The best order of 6 unequal ions in a linear harmonic trap

6 classical particles move on the x axis: 2 of kind A (charge q = 1, trap energy 0.5x²), 3 of kind B (charge q = 1, trap energy 1.5x²) and 1 of kind C (charge q = 1, trap energy 2x²). A pair at distance r adds qq′/r. Find the order in the ground state, and enclose its energy E₀.

Bounds, including the cost of other orders, are rounded outwards (lower ones down, upper ones up), and the closest rival's energy down and its slack up. Percentages come from the printed bounds.

Clusters first. Write each trap energy as kx²/2. The k total 15, so Lagrange's identity bounds the trap energy below by Σ_pairs kk′r²/30, and each pair can be minimized alone.
pair | number | energy | best r | minimum
AA | 1 | (1/30)r² + 1/r | 2.466 | 0.6082
AB | 6 | (1/10)r² + 1/r | 1.71 | 0.8772
AC | 2 | (2/15)r² + 1/r | 1.554 | 0.9655
BB | 3 | (3/10)r² + 1/r | 1.186 | 1.2651
BC | 3 | (2/5)r² + 1/r | 1.077 | 1.3925
So E₀ ≥ 15.77. The sum of a triple's three such pair energies has the minimum (certified as below) ABA 2.414 (×3), ACA 2.565 (×1), ABB 3.198 (×6), ACB 3.357 (×6), BBB 4.235 (×1), BCB 4.386 (×3). Each pair lies in 4 triples, and dividing the total by 4 gives E₀ ≥ 16.63. The 15 clusters of 4, divided by 6, give 17.47. The 6 clusters of 5, divided by 4, give 18.10.

In a fixed order each pair energy is convex in x′ − x, so it lies above its tangent at trial positions, a constant force qq′/r². The particles then decouple. With G the net force on one from the others, minimizing kx²/2 − Gx gives E ≥ E_trial − Σ (kx − G)²/(2k) for that whole order. Take ABBCBA at −1.89, −0.92, −0.31, 0.26, 0.89, 1.86. For each later particle, a row gives the distance, the pair energy and the force on that particle.
A₁ | 0.97, 1.0309, 1.063 | 1.58, 0.6329, 0.401 | 2.15, 0.4651, 0.216 | 2.78, 0.3597, 0.129 | 3.75, 0.2667, 0.071
B₂ | 0.61, 1.6393, 2.687 | 1.18, 0.8475, 0.718 | 1.81, 0.5525, 0.305 | 2.78, 0.3597, 0.129
B₃ | 0.57, 1.7544, 3.078 | 1.2, 0.8333, 0.694 | 2.17, 0.4608, 0.212
C₄ | 0.63, 1.5873, 2.52 | 1.6, 0.625, 0.391
B₅ | 0.97, 1.0309, 1.063
particle | G | kx | slack
A₁ | −1.88 | −1.89 | 5.0×10⁻⁵
B₂ | −2.776 | −2.76 | 4.3×10⁻⁵
B₃ | −0.896 | −0.93 | 0.00019
C₄ | 1.101 | 1.04 | 0.00047
B₅ | 2.585 | 2.67 | 0.0012
A₆ | 1.866 | 1.86 | 1.8×10⁻⁵
The rows' pair energies sum to 2.7553 + 3.399 + 3.0485 + 2.2123 + 1.0309, and the trap adds 6.2530. The minimum for ABBCBA is therefore in [18.6970, 18.6991].

trial for ABBCBA | lower | upper | gap/E₀
equal spacing 0.7 from −1.75, matched to the equilibrium | 15.6 | 19.3 | 20%
equilibrium rounded to 0.1 | 18.60 | 18.72 | 0.64%
equilibrium rounded to 0.01 | 18.6970 | 18.6991 | 0.011%
equilibrium rounded to 0.001 | 18.698711 | 18.698770 | 0.00032%
Measured from the final upper bound, the cluster bounds leave 16%, 11%, 6.6% and 3.2%.

The closest rival, ABBBCA, taken at −1.91, −0.94, −0.33, 0.23, 0.81, 1.81, has the unbalanced forces 0.021, 0.006, −0.099, 0.074, −0.036, 0.013, so it can't go below its energy less its slack, 19.026 − 0.004 = 19.022. Certifying all 30 orders (up to reflection) at their equilibria, in interval arithmetic, took 0.02 s. The table has the lowest 14 and the highest two.
rank | order | spacings | E, at least
1 | ABBCBA | 0.97, 0.61, 0.57, 0.62, 0.97 | 18.698763
2 | ABBBCA | 0.96, 0.61, 0.56, 0.58, 1.00 | 19.026
3 | AABCBB | 0.85, 0.75, 0.59, 0.58, 0.64 | 19.666
4 | AABBCB | 0.85, 0.75, 0.58, 0.56, 0.66 | 19.81
5 | AACBBB | 0.86, 0.77, 0.57, 0.57, 0.64 | 19.82
6 | AABBBC | 0.84, 0.75, 0.58, 0.56, 0.58 | 20.31
7 | ABBCAB | 0.96, 0.60, 0.56, 0.62, 0.58 | 20.48
8 | ABCBAB | 0.97, 0.62, 0.56, 0.61, 0.58 | 20.51
9 | ABACBB | 0.94, 0.57, 0.58, 0.57, 0.63 | 20.80
10 | ACBBAB | 1.00, 0.57, 0.55, 0.61, 0.57 | 20.86
11 | ABABCB | 0.94, 0.56, 0.57, 0.55, 0.65 | 20.98
12 | ABCABB | 0.96, 0.61, 0.54, 0.54, 0.62 | 21.08
13 | ABBACB | 0.95, 0.59, 0.54, 0.53, 0.64 | 21.22
14 | ACABBB | 0.98, 0.53, 0.56, 0.55, 0.63 | 21.33
29 | BBABAC | 0.60, 0.52, 0.53, 0.56, 0.52 | 23.90
30 | BBAABC | 0.60, 0.51, 0.53, 0.51, 0.55 | 24.42
The first equilibrium's energy is at most 18.698764. So 18.698763 ≤ E₀ ≤ 18.698764, and the ground state is ABBCBA. Any inequivalent order costs at least 0.32 more, about 1.7% of E₀.